Charge transfer with three strictly correlated electrons on 6 sites of a square lattice

A finite lattice model has three electrons, at most one per site. The sites are A (0,0), B (0,1), C (4,0), D (5,0), E (6,1), F (6,2):

  A       C D
  B           E
              F

The Coulomb pair energy 36/r is rounded to w = 36, 25, 16, 13, 9, 9, 7, 7, 6, 6, 6 at squared distances r² = 1, 2, 5, 8, 16, 17, 25, 26, 36, 37, 40. For 0 ≤ x ≤ 0.8 the mean occupations are ρ = A 0.1 + x, B 0.1 + x, C 0.4, D 0.6, E 1 − x, F 0.8 − x. A plan is a mixture of configurations (lists of occupied sites) with these means, and V(x) is the least mean repulsion of any plan.

The pair energies are
   B C  D  E  F
A 36 9  7  6  6
B    9  7  6  6
C      36 16 13
D         25 16
E            36

Lower bounds. For a potential u on the sites, let c be the least of repulsion minus summed u over the 20 configurations. Averaging over a plan gives V(x) ≥ c + Σ u_i ρ_i(x), a line of slope u_A + u_B − u_E − u_F. Each u below is optimal at the stated x, and a configuration that attains c is in brackets.
1. At x = 0, u = (0, 0, 17, 29, 48, 39) has c = 38 − 77 = −39 (ADE) and Σuρ = 103.4 − 87x, so V ≥ 64.4 − 87x.
2. At x = 0.8, u = (26, 26, 9, 5, 3, 0) has c = 54 − 61 = −7 (ABC) and Σuρ = 14.8 + 49x, so V ≥ 7.8 + 49x.
3. Lines 1 and 2 cross at x ≈ 0.42, where u = (21, 21, 21, 28, 9, 0) has c = 50 − 70 = −20 (ABD) and Σuρ = 38.4 + 33x, so V ≥ 18.4 + 33x.
4. Lines 1 and 3 cross at x ≈ 0.38, where u = (0, 0, 34, 41, 43, 34) has c = 31 − 77 = −46 (ACE) and Σuρ = 108.4 − 77x, so V ≥ 62.4 − 77x.
5. Lines 2 and 3 cross at x ≈ 0.66, where u = (21, 21, 4, 5, 3, 0) has c = 50 − 47 = 3 (ABD) and Σuρ = 11.8 + 39x, so V ≥ 14.8 + 39x.

Upper bounds. At both ends, and wherever the highest line changes, a plan attains it:
x = 0: 0.4 CEF + 0.4 DEF + 0.1 ADE + 0.1 BDE costs 0.4·65 + 0.4·77 + 0.1·38 + 0.1·38 = 64.4.
Lines 1 and 4, x = 2/10 = 0.2: 0.4 CEF + 0.3 ADE + 0.2 BDF + 0.1 BDE costs 0.4·65 + 0.3·38 + 0.2·29 + 0.1·38 = 47.
Lines 4 and 3, x = 44/110 = 0.4: 0.4 BCE + 0.3 ADF + 0.2 ADE + 0.1 BDF costs 0.4·31 + 0.3·29 + 0.2·38 + 0.1·29 = 31.6.
Lines 3 and 5, x = 3.6/6 = 0.6: 0.4 ABD + 0.3 BCE + 0.2 ADF + 0.1 ACE costs 0.4·50 + 0.3·31 + 0.2·29 + 0.1·31 = 38.2.
Lines 5 and 2, x = 7/10 = 0.7: 0.6 ABD + 0.2 BCE + 0.1 ACE + 0.1 ACF costs 0.6·50 + 0.2·31 + 0.1·31 + 0.1·28 = 42.1.
x = 0.8: 0.6 ABD + 0.2 ABC + 0.1 ACE + 0.1 BCE costs 0.6·50 + 0.2·54 + 0.1·31 + 0.1·31 = 47.
Mixing neighbouring plans attains it in between, so V is exact throughout. Its greatest sag below its end-to-end chord is 24.1, and relative to that the largest gap was 16% with 2 lines, 7.6% with 3 and 1.6% with 4.

At a kink two potentials are optimal, so their difference stops a combination of counts n from fluctuating:
x | slope | in every optimal plan
0.2 | −87 → −77 | 22n(C) + 17n(D) + 5n(AB) = 22, and also n(ABC) = 1
0.4 | −77 → 33 | 55n(AB) + 21n(CD) = 76
0.6 | 33 → 39 | 23n(D) + 17n(C) + 6n(E) = 23, and also n(DE) = 1
0.7 | 39 → 49 | n(ABC) = 2
For any bias b between −77 and 33, V(x) − bx is least at x = 0.4.